Order of two Bloch levels at M in a tetragonal lattice with space group P4

A particle in the infinite continuum has H = −∇² + V, with

V = 0.3 C₁ − 0.4 C₂ − 0.3 C₃ − 0.1 C₄
C₁ = cos x + cos y
C₂ = cos z
C₃ = cos x sin z + cos y sin z
C₄ = cos(2x + y) + cos(x − 2y)

The coordinates are the phases bᵢ·r of the cell's reciprocal basis, so ∇² = ∂x² + ∂y² + 1.5∂z², with energies in units of ħ²b₁²/2m. Reciprocal vectors G = (h, j, l) have integer entries, and |G|² = h² + j² + 1.5l².

At Bloch vector k = (1/2, 1/2, 0), sector A is odd under (x, y, z) → (−y, x, z). Sector B is even under (−y, x, z). Bound their lowest levels, E_A and E_B, and Δ = E_B − E_A.

Bounds are rounded outwards (lower ones down, upper ones up), and each term in a sum's upper bound is rounded up. Percentages and bounds on Δ come from the printed numbers.

Term by term V ≥ −(0.3×2 + 0.4×1 + 0.3×2 + 0.1×2) = −1.8, and subdividing the cell proves V ≥ v = −1.13.

Sector A has symmetrized waves of kinetic energy 0.5, 2, 2, …, of which ten are needed.

function | kinetic energy t | mean square
f₁ = sin(x/2) sin(y/2) | 0.5 | 1/4
f₂ = sin(x/2) sin(y/2) cos z | 2 | 1/8
f₃ = sin(x/2) sin(y/2) sin z | 2 | 1/8
f₄ = cos(3x/2 + y/2) − cos(x/2 − 3y/2) | 2.5 | 1
f₅ = cos(3x/2 − y/2) − cos(x/2 + 3y/2) | 2.5 | 1
f₆ = cos(3x/2 + y/2) sin z − cos(x/2 − 3y/2) sin z | 4 | 1/2
f₇ = cos(3x/2 − y/2) sin z − cos(x/2 + 3y/2) sin z | 4 | 1/2
f₈ = sin(3x/2) sin(3y/2) | 4.5 | 1/4
f₉ = cos(5x/2 + y/2) − cos(x/2 − 5y/2) | 6.5 | 1
f₁₀ = cos(5x/2 + 3y/2) − cos(3x/2 − 5y/2) | 8.5 | 1

C₁f₁ = −f₁ − (1/4) f₄ + (1/4) f₅
C₂f₁ = f₂
C₃f₁ = −f₃ − (1/4) f₆ + (1/4) f₇
C₄f₁ = −(1/4) f₄ − (1/2) f₈ + (1/4) f₉ − (1/4) f₁₀
Vf₁ = −0.3 f₁ − 0.4 f₂ + 0.3 f₃ − 0.05 f₄ + 0.075 f₅ + 0.075 f₆ − 0.075 f₇ + 0.05 f₈ − 0.025 f₉ + 0.025 f₁₀

So f₁ has energy θ = 0.5 − 0.3 = 0.2, and squared couplings (after normalization) w₂ = 0.4²/2 = 0.08, w₃ = 0.3²/2 = 0.045, w₄ = 0.05²×4 = 0.01, w₅ = 0.075²×4 = 0.0225, w₆ = 0.075²×2 = 0.01125, w₇ = 0.075²×2 = 0.01125, w₈ = 0.05² = 0.0025, w₉ = 0.025²×4 = 0.0025 and w₁₀ = 0.025²×4 = 0.0025. W = V − v is nonnegative with mean 0.83 in f₁, so Cauchy–Schwarz gives W ≥ |Wf₁⟩⟨Wf₁|/⟨f₁, Wf₁⟩ (Aronszajn). This rank-one term lifts the lowest level of −∇² + v from −0.63 to at least E, for any E between that and the next level, 0.87, at which Σ w/(t + v − E) ≤ 0.83²/(E + 0.63) − 0.83. At E = 0.04 the left side is 0.125/0.83 + 0.0325/1.33 + 0.0225/2.83 + 0.0025/3.33 + 0.0025/5.33 + 0.0025/7.33 ≤ 0.151 + 0.025 + 0.008 + 0.001 + 0.001 + 0.001 = 0.187 and the right is at least 0.198, so E_A ≥ 0.04. V averages −0.3 in f₂, so f₁ + u f₂ has energy (0.2 − 0.4 u + 0.85 u²)/(1 + 0.5 u²), and u = 0.26 gives E_A ≤ 0.15.

Sector B starts at t = 0.5, 2, 2, …, of which ten are needed.

function | t | mean square
g₁ = cos(x/2) cos(y/2) | 0.5 | 1/4
g₂ = cos(x/2) cos(y/2) cos z | 2 | 1/8
g₃ = cos(x/2) cos(y/2) sin z | 2 | 1/8
g₄ = cos(3x/2 + y/2) + cos(x/2 − 3y/2) | 2.5 | 1
g₅ = cos(3x/2 − y/2) + cos(x/2 + 3y/2) | 2.5 | 1
g₆ = cos(3x/2 + y/2) sin z + cos(x/2 − 3y/2) sin z | 4 | 1/2
g₇ = cos(3x/2 − y/2) sin z + cos(x/2 + 3y/2) sin z | 4 | 1/2
g₈ = cos(3x/2) cos(3y/2) | 4.5 | 1/4
g₉ = cos(5x/2 + y/2) + cos(x/2 − 5y/2) | 6.5 | 1
g₁₀ = cos(5x/2 + 3y/2) + cos(3x/2 − 5y/2) | 8.5 | 1

C₁g₁ = g₁ + (1/4) g₄ + (1/4) g₅
C₂g₁ = g₂
C₃g₁ = g₃ + (1/4) g₆ + (1/4) g₇
C₄g₁ = (1/4) g₄ + (1/2) g₈ + (1/4) g₉ + (1/4) g₁₀
Vg₁ = 0.3 g₁ − 0.4 g₂ − 0.3 g₃ + 0.05 g₄ + 0.075 g₅ − 0.075 g₆ − 0.075 g₇ − 0.05 g₈ − 0.025 g₉ − 0.025 g₁₀

Here θ = 0.5 + 0.3 = 0.8, and w₂ = 0.4²/2 = 0.08, w₃ = 0.3²/2 = 0.045, w₄ = 0.05²×4 = 0.01, w₅ = 0.075²×4 = 0.0225, w₆ = 0.075²×2 = 0.01125, w₇ = 0.075²×2 = 0.01125, w₈ = 0.05² = 0.0025, w₉ = 0.025²×4 = 0.0025 and w₁₀ = 0.025²×4 = 0.0025. Now W has mean 1.43, and E = 0.49 lies between −0.63 and 0.87. The sum is 0.125/0.38 + 0.0325/0.88 + 0.0225/2.38 + 0.0025/2.88 + 0.0025/4.88 + 0.0025/6.88 ≤ 0.329 + 0.037 + 0.010 + 0.001 + 0.001 + 0.001 = 0.379, against 1.43²/1.12 − 1.43 ≥ 0.395, so E_B ≥ 0.49. V averages 0.3 in g₂, so g₁ + u g₂ has energy (0.8 − 0.4 u + 1.15 u²)/(1 + 0.5 u²), and u = 0.26 gives E_B ≤ 0.75.

So far 0.34 ≤ Δ ≤ 0.71, which already puts A lower. Now let P project on a sector's n functions of least kinetic energy, listed above or not. Ritz's upper bound ignores the rest. Schur's lower bound keeps the couplings to them, but lowers V to −1.13 among them. Aronszajn's lowers W = V + 1.13 ≥ 0 to WP(PWP)⁻¹PW, and also bounds the second level, which Temple's inequality needs.

sector | n | Ritz (upper) | Schur | Aronszajn | Temple | (upper − best lower)/splitting | time
A | 1 | 0.20 | 0.01 | 0.04 | −0.08 | 26% | 5 ms
A | 3 | 0.121 | 0.077 | 0.082 | 0.057 | 6.4% | 5 ms
A | 9 | 0.0951 | 0.0934 | 0.0934 | 0.0890 | 0.28% | 6 ms
A | 20 | 0.09412 | 0.09358 | 0.09359 | 0.09160 | 0.087% | 7 ms
A | 47 | 0.0936526 | 0.0936507 | 0.0936507 | 0.0936359 | 0.00031% | 11 ms
B | 1 | 0.80 | 0.45 | 0.49 | −1.88 | 51% | 5 ms
B | 3 | 0.721 | 0.674 | 0.676 | 0.641 | 7.4% | 4 ms
B | 9 | 0.7026 | 0.6987 | 0.6988 | 0.6923 | 0.63% | 5 ms
B | 20 | 0.70007 | 0.69960 | 0.69961 | 0.69797 | 0.076% | 6 ms
B | 47 | 0.6996725 | 0.6996711 | 0.6996711 | 0.6996602 | 0.00023% | 11 ms

Hence 0.6060185 ≤ Δ ≤ 0.6060218, and A is lower. Among all the levels at this k (uncertified), E_A is band 1 and E_B is band 4.

First-order perturbation theory gives Δ = 0.6. Second order gives 0.2 − 0.125/1.5 − 0.0325/2 − 0.0225/3.5 − 0.0025/4 − 0.0025/6 − 0.0025/8 ≈ 0.0926 for A, which is provably too low, by about 0.17% of |Δ|. For B it gives 0.8 − 0.125/1.5 − 0.0325/2 − 0.0225/3.5 − 0.0025/4 − 0.0025/6 − 0.0025/8 ≈ 0.6926, which is provably too low, by about 1.2% of |Δ|.

Against E_A ≈ 0.093651 (from a more precise calculation), at n = 9 the Ritz value, 0.095069, is 0.001418 too high and the Schur bound, 0.093436, is 0.000215 too low. The omitted part of the state has mean kinetic energy 6.8 and mean potential −0.3 (uncertified), where the bound assumes −1.13. Giving every omitted function the least of their kinetic energies, 4.5, makes the Schur bound 0.092210, which multiplies its error by 6.7. Using the floor −1.8 instead makes the Schur bound 0.093201, which multiplies its error by 2.1.